Ising model on the fcc lattice, with J₁, J₂, J₃, J₄, J₆ and h

The infinite fcc lattice consists of the integer points (x, y, z) with x + y + z even, with metric R² = x² + y² + z². Each site has a spin σ = ±1, and H = Σ J σᵢσⱼ − Σ h σᵢ, counting each pair once, with couplings labelled by symmetry class.

class | R² | example | pairs per site
1 | 2 | (0,0,0) to (1,1,0) | 6
2 | 4 | (0,0,0) to (2,0,0) | 3
3 | 6 | (0,0,0) to (2,1,1) | 12
4 | 8 | (0,0,0) to (2,2,0) | 6
6 | 12 | (0,0,0) to (2,2,2) | 4

Bound the ground-state energy per site, E₀, for (J₁, J₂, J₃, J₄, J₆, h) = (4, −2, 1, 1, 1, 68), (6, −6, 1, 6, 2, 131), (6, 3, −1, −2, −1, 20) and (6, −3, 2, 1, 1, 23).

With spatial averages M = ⟨σ⟩ and C = ⟨σᵢσⱼ⟩, the energy per site is E = 6J₁C₁ + 3J₂C₂ + 12J₃C₃ + 6J₄C₄ + 4J₆C₆ − hM. An inequality that holds in every state of a small cluster can be averaged over all the cluster's symmetry images. That makes it a linear constraint on these moments in any configuration, periodic or not. Below, a, b, c, … are the values on a cluster's sites, in order, and brackets give the classes of their pairs. Each step adds a constraint that the last optimum violates, and minimizes E again. The steps were picked from a wider search, with the final certificate known.

For (4, −2, 1, 1, 1, 68), E = −68M + 24C₁ − 6C₂ + 12C₃ + 6C₄ + 4C₆. Term by term, E ≥ −120 at the moments (M, C₁, C₂, C₃, C₄, C₆) = (1, −1, 1, −1, −1, −1).
On the pair a (0,0,0), b (1,1,0) [in class 1], L₁ = ⟨(1−a)(1−b)⟩ = 1 − 2M + C₁ ≥ 0. It was −2 at the last optimum; now linear programming gives E ≥ −72 at (1, 1, 1, −1, −1, −1).
On (0,0,0), (2,1,1) [in class 3], L₂ = ⟨(1−a)(1−b)⟩ = 1 − 2M + C₃ ≥ 0. It was −2; now E ≥ −52 at (0, −1, 1, −1, −1, −1).
On the right triangle a (0,0,0), b (2,0,0), c (0,2,0) [ab, ac in class 2; bc in 4], ⟨(b+c−a)²⟩ = 3 − 4C₂ + 2C₄ ≥ 1, as the sum is odd, so L₃ = 1 − 2C₂ + C₄ ≥ 0. It was −2; now E ≥ −46 at (0, −1, 0, −1, −1, −1).
On (2,0,0), (0,2,0), (0,0,2) [all pairs in class 4], (a+b+c)² ≥ 1 gives L₄ = 1 + 3C₄ ≥ 0. It was −2; now E ≥ −44 at (0, −1, 1/3, −1, −1/3, −1).
On (1,2,−1), (0,0,0), (2,1,1) [all pairs in class 3], (a+b+c)² ≥ 1 gives L₅ = 1 + 3C₃ ≥ 0. It was −2; now E ≥ −128/3 at (1/3, −1/3, 1/3, −1/3, −1/3, −1).
On (0,0,0), (2,2,2) [in class 6], L₆ = ⟨(1−a)(1−b)⟩ = 1 − 2M + C₆ ≥ 0. It was −2/3; now E ≥ −40 at (1/3, −1/3, 1/3, −1/3, −1/3, −1/3).
On the centred hexagon a (0,1,−1), b (1,2,−1), c (0,0,0), d (1,1,0), e (2,2,0), f (1,0,1), g (2,1,1) [ab, ac, ad, bd, be, cd, cf, de, df, dg, eg, fg in 1; ae, af, bc, bg, cg, ef in 3; ag, bf, ce in 4], ⟨(a+b+c+d+e+f+g−4)²⟩ = 23 − 56M + 24C₁ + 12C₃ + 6C₄ ≥ 1, so L₇ = 11 − 28M + 12C₁ + 6C₃ + 3C₄ ≥ 0. It was −16/3; now E ≥ −34 at (1/2, 0, 1, 0, 1, 0).
On (0,0,0), (2,2,0), (0,0,2) [ac in 2; ab in 4; bc in 6], (b+c−a)² ≥ 1 gives L₈ = 1 − C₂ − C₄ + C₆ ≥ 0. It was −1; now E ≥ −100/3 at (2/3, 1/3, 7/9, 1/3, 5/9, 1/3).
The certificate is E + 100/3 = 8L₁ + 4L₂ + (8/3)L₃ + (10/3)L₆ + (4/3)L₇ + (2/3)L₈, in which no term is negative. From above, a search of periodic cells suggests σ = −1 only where 3x + z ≡ 0 mod 6 (6-site cell). Per cell 12 of 36, 2 of 18, 24 of 72, 8 of 36 and 8 of 24 pairs are antiparallel, which matches the optimum, so E₀ = −100/3.
Relative to the ordering energy (a uniformly random configuration’s energy minus this one’s), 100/3, the gap went 260%, 116%, 56%, 38%, 32%, 28%, 20%, 2.0%, 0, and dropping one constraint reopens it to 8.0% (L₁), 8.0% (L₂), 8.0% (L₃), 20% (L₆), 20% (L₇) or 2.0% (L₈). For general couplings the multipliers are h − 6J₁ − 2J₂ − 24J₃ − 8J₄ − 8J₆ on L₁, (h − 12J₁ − 2J₂ − 8J₄ − 8J₆)/2 on L₂, (16J₄ + h − 12J₁ − 14J₂ − 24J₃ − 8J₆)/12 on L₃, (4J₂ + 16J₄ + 16J₆ + h − 12J₁ − 24J₃)/6 on L₆, (12J₁ + 2J₂ + 24J₃ + 8J₄ + 8J₆ − h)/12 on L₇ and (12J₁ − 4J₂ + 24J₃ − 16J₄ + 8J₆ − h)/6 on L₈. Varying J₂ alone, the proof holds for −7 ≤ J₂ ≤ −1. Below −7 the structure is beaten by σ = −1 only at (0,0,0), with periods (2,0,0), (0,2,0), (0,0,2) (4-site cell, L1₂ order), with moments (1/2, 0, 1, 0, 1, 1).

For (6, −6, 1, 6, 2, 131), E = −131M + 36C₁ − 18C₂ + 12C₃ + 36C₄ + 8C₆. With L₁ to L₈, E ≥ −93 at (1, 1, 1/3, 1, −1/3, 1).
On (0,0,0), (2,2,0) [in class 4], L₉ = ⟨(1−a)(1−b)⟩ = 1 − 2M + C₄ ≥ 0. It was −4/3; now E ≥ −209/3 at (1/3, −1/3, 1/3, 5/9, −1/3, −1/3).
On the tetrahedron a (0,0,0), b (2,0,0), c (0,2,0), d (0,0,2) [ab, ac, ad in 2; bc, bd, cd in 4], ⟨(b+c+d−a−1)²⟩ = 5 − 4M − 6C₂ + 6C₄ ≥ 1, so L₁₀ = 2 − 2M − 3C₂ + 3C₄ ≥ 0. It was −2/3; now E ≥ −197/3 at (1/3, −1/3, 1/9, 5/9, −1/3, −1/3).
On the tetrahedron a (0,−1,−1), b (2,0,0), c (1,1,0), d (1,0,1) [bc, bd, cd in 1; ab, ac, ad in 3], ⟨(b+c+d−a−1)²⟩ = 5 − 4M + 6C₁ − 6C₃ ≥ 1, so L₁₁ = 2 − 2M + 3C₁ − 3C₃ ≥ 0. It was −4/3; now E ≥ −327/5 at (3/5, 1/5, 7/15, 7/15, 1/5, 1/5).
The certificate is E + 327/5 = (51/5)L₁ + 8L₆ + (21/10)L₇ + (117/10)L₉ + 6L₁₀ + (1/5)L₁₁. Take σ = −1 only where 2x + z ≡ 0 mod 5 (5-site cell, D1ₐ order). Per cell 12 of 30, 4 of 15, 16 of 60, 12 of 30 and 8 of 20 pairs are antiparallel, which matches the optimum, so E₀ = −327/5.
Relative to the ordering energy, 327/5, the gap went 42%, 6.5%, 0.41%, 0, and dropping one constraint reopens it to 1.9% (L₁), 8.1% (L₆), 17% (L₇), 24% (L₉), 3.8% (L₁₀) or 0.41% (L₁₁). The simpler choice of σ = −1 only where 2x + z ≡ 0 mod 4 (4-site cell, D0₂₂ order) has moments (1/2, 0, 2/3, 1/3, 1/3, 0), so the certificate's nonzero term is L₉ = 1/3, and it lies (117/10)·(1/3) = 39/10 above the lower bound.

For (6, 3, −1, −2, −1, 20), E = −20M + 36C₁ + 9C₂ − 12C₃ − 12C₄ − 4C₆. With L₁ to L₁₁, E ≥ −57 at (0, −1, −1, −1/3, 1, 1).
On (0,0,0), (2,2,0), (1,0,1) [ac in 1; bc in 3; ab in 4], (a−b+c)² ≥ 1 gives L₁₂ = 1 + C₁ − C₃ − C₄ ≥ 0. It was −2/3; now E ≥ −143/3 at (−1/15, −1, −1, −13/45, 13/45, 1).
On (0,0,0), (1,1,0), (1,0,1) [all pairs in class 1], (a+b+c)² ≥ 1 gives L₁₃ = 1 + 3C₁ ≥ 0. It was −2; now E ≥ −119/3 at (1/3, −1/3, −1, 1/9, 5/9, 1).
On (0,0,0), (2,0,0) [in class 2], L₁₄ = ⟨(1−a)(1−b)⟩ = 1 − 2M + C₂ ≥ 0. It was −2/3; now E ≥ −101/3 at (1/3, −1/3, −1/3, 1/9, 5/9, 1).
On the sites of L₈, (a−b+c)² ≥ 1 gives L₁₅ = 1 + C₂ − C₄ − C₆ ≥ 0. It was −8/9; now E ≥ −271/9 at (1/3, −1/3, −1/3, 1/9, 5/9, 1/9).
On the square a (1,−1,0), b (0,0,0), c (2,0,0), d (1,1,0) [ab, ac, bd, cd in 1; ad, bc in 2], ⟨(a+b+c+d−1)²⟩ = 5 − 8M + 8C₁ + 4C₂ ≥ 1, so L₁₆ = 1 − 2M + 2C₁ + C₂ ≥ 0. It was −2/3; now E ≥ −241/9 at (1/3, −1/3, 1/3, 1/9, 5/9, 7/9).
On a (2,1,−1), b (0,0,0), c (2,2,0), d (1,0,1), e (0,1,1) [ac, bd, be, de in 1; ab, ad, cd, ce in 3; ae, bc in 4], ⟨(b+d+e−a−c)²⟩ = 5 + 8C₁ − 8C₃ − 4C₄ ≥ 1, so L₁₇ = 1 + 2C₁ − 2C₃ − C₄ ≥ 0. It was −4/9; now E ≥ −515/21 at (2/7, −1/3, 5/21, −1/3, 1, 5/21).
On a (1,0,−1), b (1,−1,0), c (0,0,0), d (2,0,0), e (1,1,0), f (1,0,1), g (0,1,1) [ab, ac, ad, ae, bc, bd, bf, ce, cf, cg, de, df, ef, eg, fg in 1; af, be, cd in 2; ag, bg, dg in 3], ⟨(a+b+c+d+e+f+g−2)²⟩ = 11 − 28M + 30C₁ + 6C₂ + 6C₃ ≥ 1, so L₁₈ = 5 − 14M + 15C₁ + 3C₂ + 3C₃ ≥ 0. It was −30/7; now E ≥ −39/2 at (1/4, 0, −1/2, 0, 1, −1/2).
The certificate is E + 39/2 = (1/8)L₆ + (3/8)L₁₄ + (33/8)L₁₅ + (3/4)L₁₆ + (63/8)L₁₇ + (5/4)L₁₈. Take σ = −1 only at (0,0,0), (1,0,3), (0,1,3), with periods (2,2,0), (2,0,2), (0,2,2) (8-site cell). Per cell 24 of 48, 18 of 24, 48 of 96, 0 of 48 and 24 of 32 pairs are antiparallel, which matches the optimum, so E₀ = −39/2.
Relative to the ordering energy, 39/2, the gap went 192%, 144%, 103%, 73%, 54%, 37%, 26%, 0, and dropping one constraint reopens it to 0.70% (L₁₄), 36% (L₁₅), 0.85% (L₁₆), 25% (L₁₇) or 26% (L₁₈). Dropping just L₆ costs nothing. As C₂ = −1/2 + (3/8)L₆ − (7/8)L₁₄ + (3/8)L₁₅ + (9/4)L₁₆ − (3/8)L₁₇ − (1/4)L₁₈, any configuration within ε of E₀ has −1/2 − (7/3)ε ≤ C₂ ≤ −1/2 + 3ε.

For (6, −3, 2, 1, 1, 23), E = −23M + 36C₁ − 9C₂ + 24C₃ + 6C₄ + 4C₆. With L₁ to L₁₈, E ≥ −29 at (0, −1/3, 1/3, −1/3, −1/3, −1).
On the sites of L₇, ⟨(a+b+c+2d+e+f+g−1)²⟩ = 11 − 16M + 36C₁ + 12C₃ + 6C₄ ≥ 1, so L₁₉ = 5 − 8M + 18C₁ + 6C₃ + 3C₄ ≥ 0. It was −4; now E ≥ −361/16 at (5/16, −1/24, 13/24, −1/3, 1/12, −3/8).
On the sites of L₇, ⟨(a+b+c+d+e+f+g−2)²⟩ = 11 − 28M + 24C₁ + 12C₃ + 6C₄ ≥ 1, so L₂₀ = 5 − 14M + 12C₁ + 6C₃ + 3C₄ ≥ 0. It was −13/8; now E ≥ −236/11 at (1/11, −1/11, 13/33, −1/3, −7/33, −9/11).
On a (0,−1,−1), b (1,0,−1), c (1,−1,0), d (0,0,0), e (2,0,0), f (1,1,0), g (1,0,1), k (2,1,1), add these lines, whose means follow the arrows:
  −(b + c + d + e + f + g) − 2(a + k) → −10M
  2(ab + ac + ad + ek + fk + gk) + bc + bd + be + bf + cd + ce + cg + df + dg + ef + eg + fg → 24C₁
  bg + cf + de → 3C₂
  2(ae + af + ag + bk + ck + dk) → 12C₃
  4ak → 4C₆
Over 2⁸ states the least sum is −7, so L₂₁ = 7 − 10M + 24C₁ + 3C₂ + 12C₃ + 4C₆ ≥ 0. It was −24/11; now E ≥ −652/31 at (5/31, −5/31, 65/93, −1/3, 37/93, 3/31).
On a (2,−1,−1), b (−1,2,−1), c (0,0,0), d (1,1,0), e (1,0,1), f (0,1,1), g (−1,−1,2), k (2,2,2), add:
  −4(a + b + g + k) − 8(c + d + e + f) → −48M
  8(cd + ce + cf + de + df + ef) → 48C₁
  5(ac + ad + ae + bc + bd + bf + cg + dk + eg + ek + fg + fk) → 60C₃
  af + be + ck + dg → 4C₆
Over 2⁸ states the least sum is −32, so L₂₂ = 8 − 12M + 12C₁ + 15C₃ + C₆ ≥ 0. It was −24/31; now E ≥ −2300/113 at (19/113, −19/113, 223/339, −89/339, 107/339, −3/113).
The certificate is E + 2300/113 = (1063/226)L₃ + (125/113)L₈ + (71/113)L₁₉ + (39/226)L₂₀ + (57/113)L₂₁ + (99/113)L₂₂. Take σ = −1 only where 5x + z ≡ 0, 1, 3, 8 mod 10 (10-site cell). Per cell 36 of 60, 4 of 30, 72 of 120, 16 of 60 and 16 of 40 pairs are antiparallel, and the moments are (1/5, −1/5, 11/15, −1/5, 7/15, 1/5), so −2300/113 ≤ E₀ ≤ −98/5. The gap, (57/113)·(4/5) + (99/113)·(2/5) = 426/565, comes from L₂₁ = 4/5 and L₂₂ = 2/5. The search did not close it.
Relative to the ordering energy, 98/5, the gap went 48%, 15%, 9.5%, 7.3%, 3.8%, and dropping one constraint widens it to 13% (L₃), 6.9% (L₈), 7.6% (L₁₉), 5.0% (L₂₀), 9.5% (L₂₁) or 7.3% (L₂₂). The simpler choice of σ = −1 only where y ≡ 0 mod 2 (2-site cell, L1₀ order) has moments (0, −1/3, 1, −1/3, 1, 1), so the certificate's nonzero terms are L₂₀ = 2 and L₂₁ = 2, and it lies (39/226)·2 + (57/113)·2 = 153/113 above the lower bound.

The searches whose results were kept took 2 s.